Intermediate Hamiltonians for a spiked oscillator

In the continuum in three dimensions, H = −∇² + V(r) (ħ = 1, mass ½), with V(r) = r² + 1/r⁴. Bound the lowest level E with ℓ = 0 and with ℓ = 1, by splitting off a solvable harmonic Hamiltonian H₀ and projecting the rest on N functions. Errors, in brackets, are relative to the kinetic energy.

Bounds are rounded outwards (lower ones down, upper ones up). Errors come from the printed numbers.

Write H = H₀ + W with W > 0. By Cauchy–Schwarz, W ≥ Σ|i⟩(B⁻¹)ᵢⱼ⟨j| for any N functions, where Bᵢⱼ = ⟨i|1/W|j⟩. Bazley takes H₀'s lowest eigenstates, so the levels are bounded below by those of an N×N matrix, but capped at the first level of H₀ that is left out. Ritz's upper bound uses ⟨i|W|j⟩ in place of B⁻¹. Integrals and eigenvalues are enclosed in interval arithmetic, and errors are measured from the middle of a validated node count's interval. The tables give that matrix's lowest eigenvalue, the cap, and the resulting bounds.

For ℓ = 0, 4.4941 < E < 4.4942, with a kinetic energy near 1.36, and the next level is between 8.8456 and 8.8457, with a kinetic energy near 3.42. The base potential r² leaves W = 1/r⁴. H₀'s levels begin 3, 7 and 11, and its first two reduced radial functions are r e^(−r²/2) and (1 − 2r²/3)r e^(−r²/2). In the first, ⟨1/W⟩ = 15/4 = 3.75, whose inverse 0.266667 replaces a ⟨W⟩ that diverges. For N = 2, with normalized functions, B ≈ [[3.75000, −6.12372], [−6.12372, 18.7500]] and B⁻¹ ≈ [[0.571428, 0.186627], [0.186627, 0.114286]].
N | matrix's lowest | cap | lower | Ritz | lower, next level
1 | 3.267 | 7 | 3.26 (91%) | infinite | 7.00 (54%)
2 | 3.562 | 11 | 3.56 (69%) | not tried | 7.12 (50%)
3 | 3.8198 | 15 | 3.81 (50%) | not tried | 7.36 (43%)
4 | 4.019 | 19 | 4.01 (36%) | not tried | 7.66 (35%)
6 | 4.261 | 27 | 4.26 (17%) | not tried | 8.21 (19%)

Lowering the base to r² − 6 makes W more nearly constant, but lowers the caps. In its lowest state, ⟨1/W⟩ ≈ 0.1296096, whose inverse 7.71548 replaces a ⟨W⟩ that diverges. For N = 2, with normalized functions, B ≈ [[0.1296096, −0.02883261], [−0.02883261, 0.1372261]] and B⁻¹ ≈ [[8.09379, 1.70059], [1.70059, 7.64455]].
N | matrix's lowest | cap | lower | Ritz | lower, next level
1 | 4.715 | 1 | 1.00 (257%) | infinite | 1.00 (229%)
2 | 4.4107 | 5 | 4.410 (6.2%) | not tried | 5.00 (112%)
3 | 4.4181 | 9 | 4.418 (5.6%) | not tried | 8.72 (3.7%)
4 | 4.4381 | 13 | 4.438 (4.1%) | not tried | 8.73 (3.4%)
6 | 4.4662 | 21 | 4.466 (2.1%) | not tried | 8.783 (1.8%)
The cap sets the lower bound on E at N = 1.
The lowered base gives the better lower bound on E at N = 2, 3, 4 and 6.

For ℓ = 1, 5.5591 < E < 5.5592, with a kinetic energy near 2.21, and the next level is between 9.7734 and 9.7735, with a kinetic energy near 4.17. With the base r², H₀'s levels begin 5, 9 and 13, and its first two reduced radial functions are r²e^(−r²/2) and (1 − 2r²/5)r²e^(−r²/2). In the first, ⟨1/W⟩ = 35/4 = 8.75, whose inverse 0.114286 replaces ⟨W⟩ = 4/3 ≈ 1.33333. For N = 2, with normalized functions, B ≈ [[8.750000, −11.06797], [−11.06797, 29.75000]] and B⁻¹ ≈ [[0.215873, 0.0803118], [0.0803118, 0.0634920]].
N | matrix's lowest | cap | lower | Ritz | lower, next level
1 | 5.114 | 9 | 5.11 (20%) | 6.34 (35%) | 9.00 (19%)
2 | 5.214 | 13 | 5.21 (16%) | 5.83 (12%) | 9.06 (17%)
3 | 5.291 | 17 | 5.29 (12%) | 5.71 (6.8%) | 9.16 (15%)
4 | 5.349 | 21 | 5.34 (9.9%) | 5.656 (4.4%) | 9.26 (12%)
6 | 5.426 | 29 | 5.42 (6.3%) | 5.605 (2.1%) | 9.42 (8.5%)

Lowering the base to r² − 6 makes W more nearly constant, but lowers the caps. In its lowest state, ⟨1/W⟩ ≈ 0.1531513, whose inverse 6.52949 replaces ⟨W⟩ = 22/3 ≈ 7.33333. For N = 2, with normalized functions, B ≈ [[0.1531513, −0.01226165], [−0.01226165, 0.1514703]] and B⁻¹ ≈ [[6.57209, 0.532016], [0.532016, 6.64502]].
N | matrix's lowest | cap | lower | Ritz | lower, next level
1 | 5.5295 | 3 | 3.00 (116%) | 6.34 (35%) | 3.00 (162%)
2 | 5.5037 | 7 | 5.503 (2.5%) | 5.83 (12%) | 7.00 (67%)
3 | 5.5084 | 11 | 5.508 (2.3%) | 5.71 (6.8%) | 9.66 (2.7%)
4 | 5.5163 | 15 | 5.516 (2.0%) | 5.656 (4.4%) | 9.67 (2.5%)
6 | 5.5299 | 23 | 5.529 (1.4%) | 5.605 (2.1%) | 9.698 (1.8%)
The cap sets the lower bound on E at N = 1.
The lowered base gives the better lower bound on E at N = 2, 3, 4 and 6.